Is there a complete gap above band 1 of a hexagonal lattice with space group P6̄m2?

An atom in the infinite continuum has H = −∇² + V with

V = 0.5 [sin x − sin y − sin(x − y)] + 0.8 [cos x + cos y + cos(x − y)] cos z.

The coordinates are the phases bᵢ·r of the cell's reciprocal basis, so ∇² = ∂x² + ∂x∂y + ∂y² + 1.5∂z², with energies in units of ħ²b₁²/2m. Reciprocal vectors G = (h, j, l) have integer entries, and |G|² = h² + hj + j² + 1.5l². Bound Δ = min E₂(k) − max E₁(k), over the whole Brillouin zone of the primitive cell.

Bounds are rounded outwards (lower ones down, upper ones up), and squared distances are rounded up. Percentages and bounds on Δ come from the printed numbers, unless marked “before rounding” or “by slope”.

Term by term V ≥ −(0.5×3 + 0.8×3) = −3.9, and subdividing the cell proves V ≥ v = −2.5. Treated as separate oscillators (uncertified), the wells give Δ ≈ 0.46.

well at (in units of π) | per primitive cell | V | curvatures κ | quanta √(2κ) | lowest level
(4/3, 2/3, 0) | 1 | −2.50 | 1.25, 1.25, 1.80 | 1.58, 1.58, 1.90 | 0.03
(0, 0, 1) | 1 | −2.40 | 1.20, 1.20, 3.60 | 1.55, 1.55, 2.68 | 0.49

Symmetry and time reversal leave 1/24 of the zone, a polyhedron with corners Γ = (0, 0, 0), M = (1/2, 0, 0), K = (1/3, 1/3, 0), A = (0, 0, 1/2), L = (1/2, 0, 1/2) and H = (1/3, 1/3, 1/2), where |k|² ≤ 17/24. Plane waves up to a cutoff give upper bounds. On the rest H(k) ≥ d(G) = (|G| − |k|max)² − 2.5. If every d exceeds 0.2, subtracting Σ V|G⟩⟨G|V/(d − 0.2) over them (Schur) gives a lower matrix, whose levels below 0.2 are lower bounds at every k. Where a coarse search puts the edges, the two matrices give:

G² up to | waves | least d | E₁ at H | E₂ at K
3 | 27 | (√4 − 0.842)² − 2.5 ≈ −1.2 | ≤ −0.204, no lower bound | ≤ 0.003, no lower bound
6 | 59 | (√7 − 0.842)² − 2.5 ≈ 0.8 | [−0.593, −0.301] | [−0.337, −0.086]
10.5 | 149 | (√12 − 0.842)² − 2.5 ≈ 4.4 | [−0.3297, −0.3284] | [−0.1057, −0.1043]
16.5 | 271 | (√17.5 − 0.842)² − 2.5 ≈ 8.7 | [−0.329190, −0.329145] | [−0.104984, −0.104931]

With 271 waves, the symmetry points and corners show that Δ ≤ −0.104 + 0.33 = 0.226:

k | levels for V = 0 | E₁ | E₂
Γ | 0, 1 (×6) | [−0.533, −0.532] | [0.055, 0.056]
M | 1/4 (×2) | [−0.478, −0.477] | [−0.094, −0.093]
K | 1/3 (×3) | [−0.469, −0.468] | [−0.105, −0.104]
A | 3/8 (×2) | [−0.351, −0.350] | [−0.102, −0.101]
L | 5/8 (×4) | [−0.332, −0.331] | [−0.030, −0.028]
H | 17/24 (×6) | [−0.330, −0.329] | [−0.017, −0.016]

In between, use that H(k) − |k|² is affine in k. Cut the domain into eight cells and freeze the lowest state of each centre. Its energy is at least E₁ and convex in k, so the corners prove E₁ ≤ −0.157:

corners (worst 6 cells) | top Ritz value there
(1/6, 1/6, 1/4), M, K, H | −0.387, −0.420, −0.428, −0.157
(1/4, 0, 1/4), M, L, (1/6, 1/6, 1/4) | −0.423, −0.412, −0.187, −0.410
(1/4, 0, 1/4), A, L, (1/6, 1/6, 1/4) | −0.416, −0.255, −0.203, −0.403
(1/6, 1/6, 1/4), M, L, H | −0.384, −0.371, −0.233, −0.204
Γ, A, (1/4, 0, 1/4), (1/6, 1/6, 1/4) | −0.486, −0.234, −0.430, −0.416
(1/6, 1/6, 1/4), A, L, H | −0.345, −0.235, −0.265, −0.237

For E₂, cut the domain afresh, and in each cell add to the lower matrix a large multiple of the projector on the centre's lowest state. That has rank one, so the least eigenvalue μ is still at most E₂. For any point c, μ − |k − c|² is concave in k, so its least value at the corners bounds the whole cell. With rounded entries this gives E₂ ≥ −0.183:

corners (worst 6 cells) | μ there | c | squared distance to c | least difference
(1/6, 1/6, 1/4), M, K, H | −0.041, −0.098, −0.112, −0.023 | (0.4, 0.19, 0.19) | 0.066, 0.082, 0.070, 0.160 | −0.183
(1/6, 1/6, 1/4), M, L, H | −0.044, −0.098, −0.042, −0.023 | (0.44, 0.13, 0.21) | 0.069, 0.079, 0.139, 0.158 | −0.181
(1/4, 0, 1/4), M, L, (1/6, 1/6, 1/4) | −0.026, −0.106, −0.055, −0.032 | (0.5, 0, 0.22) | 0.064, 0.073, 0.118, 0.085 | −0.179
Γ, A, (1/4, 0, 1/4), (1/6, 1/6, 1/4) | 0.053, −0.159, −0.022, −0.033 | (0, 0, 0.39) | 0.229, 0.019, 0.092, 0.113 | −0.178
Γ, M, K, (1/6, 1/6, 1/4) | 0.047, −0.120, −0.137, −0.029 | (0.32, 0.2, 0) | 0.207, 0.037, 0.020, 0.124 | −0.160
(1/4, 0, 1/4), A, L, (1/6, 1/6, 1/4) | −0.025, −0.127, −0.048, −0.031 | (0.17, 0, 0.5) | 0.101, 0.029, 0.109, 0.121 | −0.157

Conversely, E₁ ≥ −0.32919 at H and E₂ ≤ −0.104931 at K, so Δ ≤ 0.224259. The slack is the distance to that, as a share of its size. Now bisect the worst cell repeatedly, each half keeping its parent's bound if that is better. Here the corner values and distances aren't rounded. For comparison, the last column uses only that √(E + 2.5) has slope at most 1 in k, with at least as many cells.

cells | max E₁ ≤ | min E₂ ≥ | Δ ≥ | slack | time | Δ ≥, by slope
3 + 3 | −0.099 | −0.203 | −0.104 | 146% | 0.4 s | −2.860
8 + 8 | −0.157 | −0.181 | −0.024 | 111% | 1.7 s | −2.110
40 + 40 | −0.281 | −0.123 | 0.158 | 30% | 13 s | −1.027
200 + 200 | −0.3246 | −0.1050 | 0.2196 | 2.1% | 56 s | −0.420
800 + 200 | −0.32910 | −0.10499 | 0.22411 | 0.066% | 79 s | −0.146

So 0.22411 ≤ Δ ≤ 0.224259, and the gap is complete. Before rounding, the cutoff's uncertainty in the two levels behind the upper bound makes up 71% of this interval. The cells that could still hold the edges are too spread out to locate them. The oscillator estimate is about 2.1 times the gap.

The same proof at other depths gives:

V scaled by | max E₁ | min E₂ | Δ
0.25 | [0.518, 0.519] | [0.274, 0.275] | [−0.245, −0.243]
0.5 | [0.274, 0.276] | [0.221, 0.222] | [−0.055, −0.052]
0.75 | [−0.012, −0.008] | [0.083, 0.084] | [0.091, 0.096]
1 | [−0.32919, −0.32910] | [−0.10499, −0.104931] | [0.22411, 0.224259]

The gap opens between 0.5 and 0.75 times this depth.